A quantum Hall bilayer at total filling 1/2 of a Landau level that is 75% n = 1 and 25% n = 0, with bare Coulomb repulsion

Spin-polarized electrons, half in each of two infinite planes, are confined to a Landau level that is 75% n = 1 and 25% n = 0, at total filling ν = 1/2, with no tunnelling. Lengths are in magnetic lengths ℓ, and energies in e²/ℓ. The pair potential is v(r) = 1/r, with transform v̂(k) = 2π/k. The level's form factor is F = 1 − (3/8)x, with x = k². Between the layers it is v_o = v(√(r² + d²)), for separations d = 0.4, 1 and 4. We bound ε, the least interaction energy per particle less the uniform mean field, in this projected model.

Bounds are rounded outwards: lower ones and their terms down, and upper ones (the trial states' energies) up. Gaps and percentages come from the printed numbers.

A particle has on average aₘ ≥ 0 partners of relative angular momentum m in its own layer, and bₘ ≥ 0 in the other. The guiding centres Rⱼ have three nonnegative structure factors s = ⟨|Σⱼσⱼ exp(ik·Rⱼ)|²⟩/N, averaged over angles. In s₊, σ = 1 and the mean density's peak is removed; in s₋, σ = ±1 by layer; and in sₓ, σ flips the layer. With [f] = ∫s f exp(−x/2) dx, x = k² and Laguerre's Lₘ(x),

aₘ = 1/2 − 2(−1)ᵐ + ([Lₘ]₊ + [Lₘ]₋)/2, bₘ = 1/2 + ([Lₘ]₊ − [Lₘ]₋)/2, [Lₘ]ₓ = (−1)ᵐ(2 − bₘ).

The last relation holds because swapping a pair's labels is, by the statistics, swapping its positions. Likewise aₘ = 0 for even m. With U_± = F²(v̂ ± v̂_o)/(8π), ε = ε₀ + ([U₊]₊ + [U₋]₋)/2, where ε₀ = −½∫(U₊ + U₋) exp(−x/2) dx = −0.42104, rounded down. Since s ≥ 0, any W ≤ U has [W] ≤ [U], and any Y ≥ 0 has [Y] ≥ 0. A certificate is a W whose moment the constraints bound from below. Interval arithmetic proves each inequality for all x > 0.

d = 0.4.
W₊ = 0.05155L₀ + 0.01765L₁ + 0.03205L₂ + 0.00305L₃ = 0.1043 − 0.0909x + 0.0412x²/2 − 0.00305x³/6 ≤ U₊
W₋ = 0.04315L₀ + 0.01765L₁ + 0.02025L₂ + 0.00215L₃ = 0.0832 − 0.0646x + 0.0267x²/2 − 0.00215x³/6 ≤ U₋
Y = 0.0001L₀ ≥ 0

x | 0.5 | 1 | 1.5 | 2 | 3 | 4 | 6.8 | 13.2
U₊ | 0.4093 | 0.1631 | 0.0630 | 0.0173 | 0.0034 | 0.0453 | 0.3115 | 1.325
W₊ | 0.0639 | 0.0335 | 0.0126 | 0.0008 | 0.0033 | 0.0378 | 0.2789 | 1.325
U₋ | 0.0575 | 0.0322 | 0.0151 | 0.0048 | 0.0011 | 0.0172 | 0.1492 | 0.8226
W₋ | 0.0542 | 0.0316 | 0.0151 | 0.0045 | −0.0001 | 0.0155 | 0.1486 | 0.7324
Y | 0.0001 | 0.0001 | 0.0001 | 0.0001 | 0.0001 | 0.0001 | 0.0001 | 0.0001

So [W₊]₊ + [W₋]₋ − [Y]ₓ = 0.2128 − 0.2086ν + 0.0085b₀ + 0.0353a₁ + 0.0118b₂ + 0.0052a₃ + 0.0009b₃, and ε ≥ −0.4211 + 0.0542 = −0.3669.

d = 1.
W₊ = 0.0795L₀ + 0.0335L₁ + 0.0345L₂ + 0.005L₃ = 0.1525 − 0.1175x + 0.0495x²/2 − 0.005x³/6 ≤ U₊
W₋ = 0.0755L₀ + 0.0335L₁ + 0.0325L₂ + 0.005L₃ = 0.1465 − 0.1135x + 0.0475x²/2 − 0.005x³/6 ≤ U₋

x | 0.5 | 1 | 1.8 | 2.5 | 4 | 7.7 | 9.2 | 15
U₊ | 0.3485 | 0.1336 | 0.0248 | 0.0007 | 0.0355 | 0.3410 | 0.5186 | 1.409
W₊ | 0.0998 | 0.0589 | 0.0163 | 0.0004 | 0.0252 | 0.3347 | 0.5174 | 1.146
U₋ | 0.1183 | 0.0617 | 0.0145 | 0.0005 | 0.0270 | 0.3010 | 0.4709 | 1.352
W₋ | 0.0956 | 0.0559 | 0.0143 | −0.0018 | 0.0192 | 0.3002 | 0.4636 | 0.9753

So [W₊]₊ + [W₋]₋ = 0.29 − 0.305ν + 0.004b₀ + 0.067a₁ + 0.002b₂ + 0.01a₃, and ε ≥ −0.42104 + 0.06875 = −0.35229.

d = 4.
W₊ = 0.093L₀ + 0.0425L₁ + 0.0375L₂ + 0.0065L₃ = 0.1795 − 0.137x + 0.057x²/2 − 0.0065x³/6 ≤ U₊
W₋ = W₊ ≤ U₋

x | 0.5 | 1 | 2 | 2.8 | 4 | 8 | 15
U₊ | 0.2472 | 0.0994 | 0.0111 | 0.0004 | 0.0313 | 0.3536 | 1.381
W₊ | 0.1180 | 0.0699 | 0.0108 | −0.0044 | 0.0182 | 0.3528 | 0.8808
U₋ | 0.2196 | 0.0959 | 0.0110 | 0.0004 | 0.0312 | 0.3535 | 1.381

So [W₊]₊ + [W₋]₋ = 0.326 − 0.359ν + 0.085a₁ + 0.013a₃, and ε ≥ −0.42104 + 0.07325 = −0.34779.

Upper bounds come from Hartree–Fock states. In a coherent one every electron is in the layers' even superposition, and in a staggered one each layer has its own shifted copy of the pattern.

State | d = 0.4 | d = 1 | d = 4
coherent uniform occupation | −0.187 | −0.1678 | −0.1328
coherent stripes | −0.307 (period 4.4) | −0.2795 (period 4.5) | −0.2207 (period 4.4)
coherent triangular Wigner crystal | −0.314 | −0.2855 | −0.2258
coherent triangular crystal of 2-particle bubbles | −0.313 | −0.2847 | −0.2246
coherent triangular crystal of 3-particle bubbles | −0.301 | −0.2753 | −0.2177
staggered stripes | −0.298 (period 8) | −0.2807 (period 5.4) | −0.2771 (period 4.8)
staggered triangular Wigner crystal | −0.316 | −0.3153 | −0.3143
staggered square Wigner crystal | −0.319 | −0.3148 | −0.3110
staggered square crystal of 2-particle bubbles | −0.304 | −0.2821 | −0.2543

Optimized lower bounds follow, first from the pair constraints up to a given m, and last with one group of them left out.

Constraints | d = 0.4 | d = 1 | d = 4 | Time
s ≥ 0 alone | −0.422 | −0.4211 | −0.4211 | –
m ≤ 1 | −0.422 | −0.4211 | −0.4211 | 0.3 s
m ≤ 3 | −0.367 | −0.3518 | −0.3475 | 0.4 s
m ≤ 5 | −0.367 | −0.3499 | −0.3427 | 0.5 s
m ≤ 7 | −0.367 | −0.3497 | −0.3427 | 0.7 s
m ≤ 11 | −0.366 | −0.3491 | −0.3423 | 0.5 s
m ≤ 15 | −0.366 | −0.3490 | −0.3419 | 1 s
m ≤ 19 | −0.366 | −0.3490 | −0.3418 | 2.3 s
m ≤ 19 without the statistics' zeros | −0.366 | −0.3493 | −0.3423 | –
m ≤ 18 without aₘ ≥ 0 | −0.381 | −0.3766 | −0.3752 | –
m ≤ 19 without bₘ ≥ 0 | −0.374 | −0.3515 | −0.3418 | –
m ≤ 19 without sₓ ≥ 0 | −0.366 | −0.3490 | −0.3418 | –

With gaps relative to the best trial energy:
At d = 0.4, −0.366 ≤ ε ≤ −0.319 (15%).
At d = 1, −0.3490 ≤ ε ≤ −0.3153 (11%).
At d = 4, −0.3418 ≤ ε ≤ −0.3143 (8.7%).

The first amplitudes at the relaxations' optima are uncertified, and 0 means under 0.0005.

m | 0 | 1 | 2 | 3 | 4 | 5 | 6 | 7
pseudopotential Vₘ in a layer | 0.647 | 0.469 | 0.409 | 0.304 | 0.258 | 0.228 | 0.207 | 0.191
d = 0.4, Vₘ across | 0.554 | 0.429 | 0.364 | 0.296 | 0.255 | 0.227 | 0.206 | 0.191
d = 0.4, aₘ | 0 | 0 | 0 | 0 | 0 | 2.74 | 0 | 0.63
d = 0.4, bₘ | 0 | 0.86 | 0 | 0.36 | 3.40 | 0.07 | 0 | 0
d = 1, Vₘ across | 0.449 | 0.371 | 0.318 | 0.275 | 0.243 | 0.219 | 0.201 | 0.187
d = 1, aₘ | 0 | 0 | 0 | 0 | 0 | 1.43 | 0 | 3.64
d = 1, bₘ | 0 | 1.06 | 0 | 0 | 3.47 | 0 | 0 | 0
d = 4, Vₘ across | 0.213 | 0.200 | 0.188 | 0.177 | 0.168 | 0.160 | 0.153 | 0.147
d = 4, aₘ | 0 | 0 | 0 | 0 | 0 | 0.60 | 0 | 5.27
d = 4, bₘ | 0 | 0.13 | 2.57 | 0.50 | 0 | 0 | 0 | 0.22